How a Zeeman field on H polarizes the rest of disulfane

Disulfane, HSSH, is a chain H–S–S–H with dihedral angle τ (0° is cis), with its middle bond along z. It has S–H = 1.36 Å, S–S = 2.10 Å, ∠HSS = 98° and τ = 90°. Ĥ is the Coulomb Hamiltonian of 14 electrons (20 more are frozen) in 10 orbitals: 6a² 6b² 7a² 7b² 8a² 8b² 9a² of Hartree–Fock (RHF) in cc-pVDZ, and the 3 virtual combinations closest to the STO-3G space. Its rounded integrals define a finite-basis problem, not the continuum one. Energies are in Eh, with totals counted from E(RHF) = −796.223 Eh. The Fock levels are 6a −1.049 (89% on S), 6b −0.886 (79% on S), 7a −0.590 (65% on S), 7b −0.546 (76% on S), 8a −0.473 (100% on S), 8b −0.385 (95% on S), 9a −0.382 (96% on S), 9b 0.221 (100% on S), 10a 0.388 and 10b 0.391 (51% on H). Percentages are uncertified weights of orbitals on sets of like atoms and, below, of vectors in excitations i → a of the RHF determinant (only the largest are listed).

ψ is the lowest of 2500 ¹A states (in C₂), with energy E₀. Let O_b be the valence spin S_z on atom b, in Löwdin-orthogonalized projections of the valence STO-3G functions. Adding −εO_a to Ĥ, where a is one of the H atoms, changes ⟨O_b⟩ by εR_b to first order. Bound R_b, first when b is one of the S atoms, 1 bond away. Bounds are rounded outwards. Widths are taken from the printed bounds; other table entries, intermediate steps and diagnostics use unrounded values.

As an exception, the self-response's ratio to the uncoupled one comes from the printed numbers. Its range is rounded outwards.

R_b = 2⟨f|K⁻¹|g⟩, where K = Ĥ − E₀, and f and g are O_aψ and O_bψ, both triplets. An untimed diagonalization, then verified, supplies ψ and the gap in K ⪰ Δ for each symmetry in which f has a part:
symmetry | states | lowest state | Δ | f consists of | ‖f‖ | ‖g‖ | ⟨f, g⟩
³A | 3440 | 93% 8b → 9b | 0.246 | 34% 7a → 10a and 24% 7b → 10b | 0.2744 | 0.2744 | −0.0753
³B | 3490 | 94% 9a → 9b | 0.243 | 34% 7a → 10b and 24% 7b → 10a | 0.2742 | 0.4838 | −0.0754

For any x and y, with residuals r = f − Kx and s = g − Ky, J = ⟨f, y⟩ + ⟨x, s⟩ is off by ⟨r|K⁻¹|s⟩. As ‖2K⁻¹ − 1/Δ‖ ≤ 1/Δ, R_b lies in 2J + (⟨r, s⟩ ± ‖r‖‖s‖)/Δ, summed over symmetries (Barnsley–Robinson). With x = y = 0 this is (−0.07528 ± 0.2744×0.2744)/0.246 + (−0.07537 ± 0.2742×0.4838)/0.243 ≈ [−1.47, 0.24]. Taking x = f/ω, with f's mean excitation energy ω = 0.516 and 0.517, and y likewise, gives −0.5853 + (−0.007708 ± 0.08779×0.08779)/0.246 + (−0.009976 ± 0.08741×0.2059)/0.243 ≈ [−0.77, −0.55]. Later rows make J stationary in larger spaces: the span of O_cψ over all atoms c, or excitations of the determinant. Widths are relative to the uncertified R_b = −0.630.
x and y | dimension | ms | 2J | centre shift | ± | R_b | relative width | R_a
x = y = 0 | 0 | 72 | 0 | −0.616 | 0.852 | [−1.47, 0.24] | 271% | [0.00, 1.24]
x ∝ f, y ∝ g | 2 | 110 | −0.585 | −0.072 | 0.105 | [−0.77, −0.55] | 35% | [0.58, 0.71]
span of all O_cψ | 3 | 95 | −0.585 | −0.067 | 0.104 | [−0.76, −0.54] | 35% | [0.58, 0.71]
singles | 21 | 320 | −0.559 | −0.229 | 0.343 | [−1.14, −0.44] | 111% | [0.55, 1.00]
up to doubles | 294 | 280 | −0.562 | −0.224 | 0.326 | [−1.12, −0.45] | 106% | [0.56, 0.99]
up to triples | 1617 | 330 | −0.629 | −0.0075 | 0.0113 | [−0.648, −0.625] | 3.7% | [0.623, 0.638]
up to quadruples | 4200 | 810 | −0.6294 | −0.0055 | 0.0078 | [−0.643, −0.627] | 2.5% | [0.6237, 0.6337]
up to quintuples | 6342 | 1800 | −0.6303869 | −0.0000146 | 0.000023 | [−0.630425, −0.630378] | 0.0075% | [0.624615, 0.624645]

The 3 vectors made from the correlated ψ give an interval 3.0 times narrower than the 294 excitations of the determinant.

For all atoms, beside the uncertified sum over uncoupled RHF orbitals:
b | bonds from H | ⟨f, g⟩ | uncoupled | x ∝ f, y ∝ g | span of all O_cψ | up to quintuples | first of all the trial spaces to fix the sign
H | 0 | 0.1504 | 0.243 | [0.58, 0.71] | [0.58, 0.71] | [0.624615, 0.624645] | x ∝ f, y ∝ g
S | 1 | −0.1507 | −0.235 | [−0.77, −0.55] | [−0.76, −0.54] | [−0.630425, −0.630378] | x ∝ f, y ∝ g
S | 2 | 0.0001 | −0.007 | [−0.10, 0.12] | [−0.10, 0.11] | [0.004593, 0.004640] | up to quintuples
H | 3 | 0.0001 | −1×10⁻⁵ | [−0.07, 0.07] | [−0.07, 0.07] | [0.001141, 0.001170] | up to quintuples

Alternation of the sign with the number of bonds provably fails at the H 3 bonds away. The uncoupled estimate has the wrong sign at the S 2 bonds away. By the best bounds on R_a, the self-response is 2.57 to 2.58 times the uncoupled one.